A correlation in the Ising antiferromagnet in a field on a three-dimensional net with coordination 4

The infinite net has sites A, B, C and D in each cell (x,y,z). The bonds are A–B, A–C, A–D(0,0,−1), A–D(1,0,−1), B–C(0,−1,0), B–C(1,−1,0), B–D, C–D and their translates, where a bare letter means cell 0. Each site has a spin + or −, and δᵢⱼ is 1 for equal spins and 0 otherwise, while uᵢ is 1 for + and 0 for −. The Boltzmann weight has a factor (3/5)^δᵢⱼ for each bond and 3^uᵢ for each site. Up to a shift of the energy's zero, that is H = −ΣJσᵢσⱼ − hΣσᵢ with βJ = −0.255 and βh = 0.549. Bound ⟨δᵢⱼ⟩ on sites A and C, averaged over the lattice's symmetries, in any periodic Gibbs state.

Bounds are rounded outwards (lower ones down, upper ones up), and the gaps between them come from the printed numbers.

Averaging over lattice symmetries keeps a state Gibbs. In a Gibbs state any finite set of free sites has Boltzmann probabilities given its boundary (the Dobrushin–Lanford–Ruelle equations), but the boundary's distribution is unknown. So any quantity's average lies between its least and greatest conditional mean, and terms that average to zero by symmetry may be added to it first. The tables give these conditional means, with one boundary state for each distinct row of means, and in each ⟨X⟩ is the wanted average.

Let site 0 = A be free, with the boundary 1 = B, 2 = C, 3 = D(0,0,−1), 4 = D(1,0,−1). Take X = (δ₀₁ + δ₀₂)/2, Y = u₀, V = (u₃ + u₄)/2 and W = (u₁ + u₂ + u₃ + u₄)/4. By symmetry ⟨Y⟩ = ⟨V⟩ and ⟨Y⟩ = ⟨W⟩.
boundary | odds +:− | X | Y | V | W | X − (11/9)(Y − V) + (15/11)(Y − W) | X − (1/2)(Y − V) + (3/4)(Y − W)
++++ | 243:625 | 243/868 | 243/868 | 1 | 1 | 0.178 | 0.100
+++− | 27:25 | 27/52 | 27/52 | 1/2 | 3/4 | 0.181 | 0.337
++−− | 3:1 | 3/4 | 3/4 | 0 | 1/2 | 23/132 | 0.563
+−++ | 27:25 | 1/2 | 27/52 | 1 | 3/4 | 0.773 | 59/104
+−+− | 3:1 | 1/2 | 3/4 | 1/2 | 1/2 | 0.535 | 0.563
+−−− | 25:3 | 1/2 | 25/28 | 0 | 1/4 | 0.285 | 0.536
−−++ | 3:1 | 1/4 | 3/4 | 1 | 1/2 | 0.896 | 0.563
−−+− | 25:3 | 3/28 | 25/28 | 1/2 | 1/4 | 0.504 | 0.393
−−−− | 625:27 | 27/652 | 625/652 | 0 | 0 | 0.177 | 0.281
X − (11/9)(Y − V) + (15/11)(Y − W) is least at ++−−, so ⟨X⟩ ≥ 23/132. X − (1/2)(Y − V) + (3/4)(Y − W) is greatest at +−++, so ⟨X⟩ ≤ 59/104.

Let sites 0 = A and 1 = B be free, with the boundary 2 = C, 3 = D(0,0,−1), 4 = D(1,0,−1), 5 = C(0,−1,0), 6 = C(1,−1,0), 7 = D. Take X = δ₀₁, Y = (u₀ + u₁)/2, V = (u₂ + u₃ + u₄ + u₅ + u₆ + u₇)/6 and W = (δ₀₂ + δ₁₇)/2. By symmetry ⟨Y⟩ = ⟨V⟩ and ⟨X⟩ = ⟨W⟩.
boundary | odds ++:+−:−+:−− | X | Y | V | W | X + (1/9)(Y − V) | X − (2/9)(Y − V) − (1/9)(X − W)
++++++ | 6561:16875:16875:15625 | 0.3966 | 0.4190 | 1 | 0.4190 | 0.332 | 0.528
+++++− | 729:675:1875:625 | 0.347 | 501/976 | 5/6 | 169/488 | 0.311 | 0.418
++++−+ | 729:675:1875:625 | 0.3468 | 501/976 | 5/6 | 501/976 | 0.311 | 0.436
++++−− | 243:81:625:75 | 159/512 | 149/256 | 2/3 | 15/64 | 0.3011 | 0.321
+++−−+ | 243:81:625:75 | 159/512 | 149/256 | 2/3 | 149/256 | 0.3011 | 0.360
+++−−− | 6075:729:15625:675 | 0.292 | 0.617 | 1/2 | 27/152 | 0.305 | 0.253
++−++− | 81:75:75:25 | 53/128 | 39/64 | 2/3 | 1/2 | 0.408 | 0.436
++−+−+ | 81:75:75:25 | 53/128 | 39/64 | 2/3 | 39/64 | 0.408 | 0.448
++−+−− | 27:9:25:3 | 15/32 | 11/16 | 1/2 | 3/8 | 0.490 | 0.417
++−−−+ | 27:9:25:3 | 15/32 | 11/16 | 1/2 | 11/16 | 0.490 | 0.451
++−−−− | 675:81:625:27 | 351/704 | 257/352 | 1/3 | 27/88 | 0.543 | 0.389
+−−++− | 27:25:9:3 | 15/32 | 11/16 | 1/2 | 5/8 | 0.490 | 0.444
+−−+−− | 75:25:25:3 | 39/64 | 25/32 | 1/3 | 1/2 | 0.659 | 0.498
+−−−−+ | 75:25:25:3 | 39/64 | 25/32 | 1/3 | 25/32 | 0.659 | 457/864
+−−−−− | 1875:225:625:27 | 0.691 | 575/688 | 1/6 | 147/344 | 0.765 | 0.513
−++++− | 81:75:75:25 | 53/128 | 39/64 | 2/3 | 25/64 | 0.408 | 0.424
−+++−− | 27:9:25:3 | 15/32 | 11/16 | 1/2 | 5/16 | 0.490 | 0.410
−++−−− | 675:81:625:27 | 351/704 | 257/352 | 1/3 | 95/352 | 0.543 | 0.385
−+−+−− | 75:25:25:3 | 39/64 | 25/32 | 1/3 | 7/32 | 0.659 | 0.466
−+−−−− | 1875:225:625:27 | 0.691 | 575/688 | 1/6 | 113/688 | 0.765 | 0.484
−−−−−− | 15625:1875:1875:81 | 0.8073 | 0.8995 | 0 | 0.1005 | 0.907 | 0.5289
X + (1/9)(Y − V) is least at ++++−− and +++−−+, so ⟨X⟩ ≥ 0.3011. X − (2/9)(Y − V) − (1/9)(X − W) is greatest at +−−−−+, so ⟨X⟩ ≤ 457/864.

Using every such identity gives a linear program for the boundary states' probabilities. Each row below adds one set of free sites, which replaces any that it contains. Gaps are relative to |⟨δᵢⱼ⟩ − 1/2|, the distance from random states, which is 0.086 at the Monte Carlo estimate ⟨δᵢⱼ⟩ ≈ 0.414.
region added | unknowns | ⟨δᵢⱼ⟩ ≥ | ⟨δᵢⱼ⟩ ≤ | gap | time
each single site | 9 | 0.177 | 0.566 | 452% | <0.01 s
A, B | 24 | 0.311 | 0.486 | 203% | <0.01 s
D(0,0,−1), A | 48 | 0.329 | 0.475 | 170% | 0.02 s
A, B, C | 72 | 0.345 | 0.453 | 126% | 0.03 s
B(0,0,−1), D(0,0,−1), A | 304 | 0.365 | 0.442 | 90% | 0.3 s
A, B, C, D | 290 | 0.365 | 0.440 | 87% | 0.1 s
A, B, C, D, A(0,0,1) | 576 | 0.384 | 0.430 | 53% | 0.7 s
D(0,0,−1), A, B, C, D, A(0,0,1) | 1,120 | 0.385 | 0.429 | 51% | 3 s

In row 6, the range is [0.314, 0.643] from one region and its own symmetries alone, [0.325, 0.472] with identities between single sites and [0.365, 0.441] with those between pairs. The largest shifts, in total variation, that each neighbour alone can cause in a site's distribution sum to as much as 4×675/2821 ≈ 0.957, so Dobrushin's criterion proves the Gibbs state unique. With the weight (3/5)^(δᵢⱼ) changed to w^(δᵢⱼ), row 6 gives [0.014, 0.389] at w = 1/4, [0.109, 0.389] at w = 2/5, [0.489, 0.501] at w = 3/4 and [0.537, 0.541] at w = 5/6.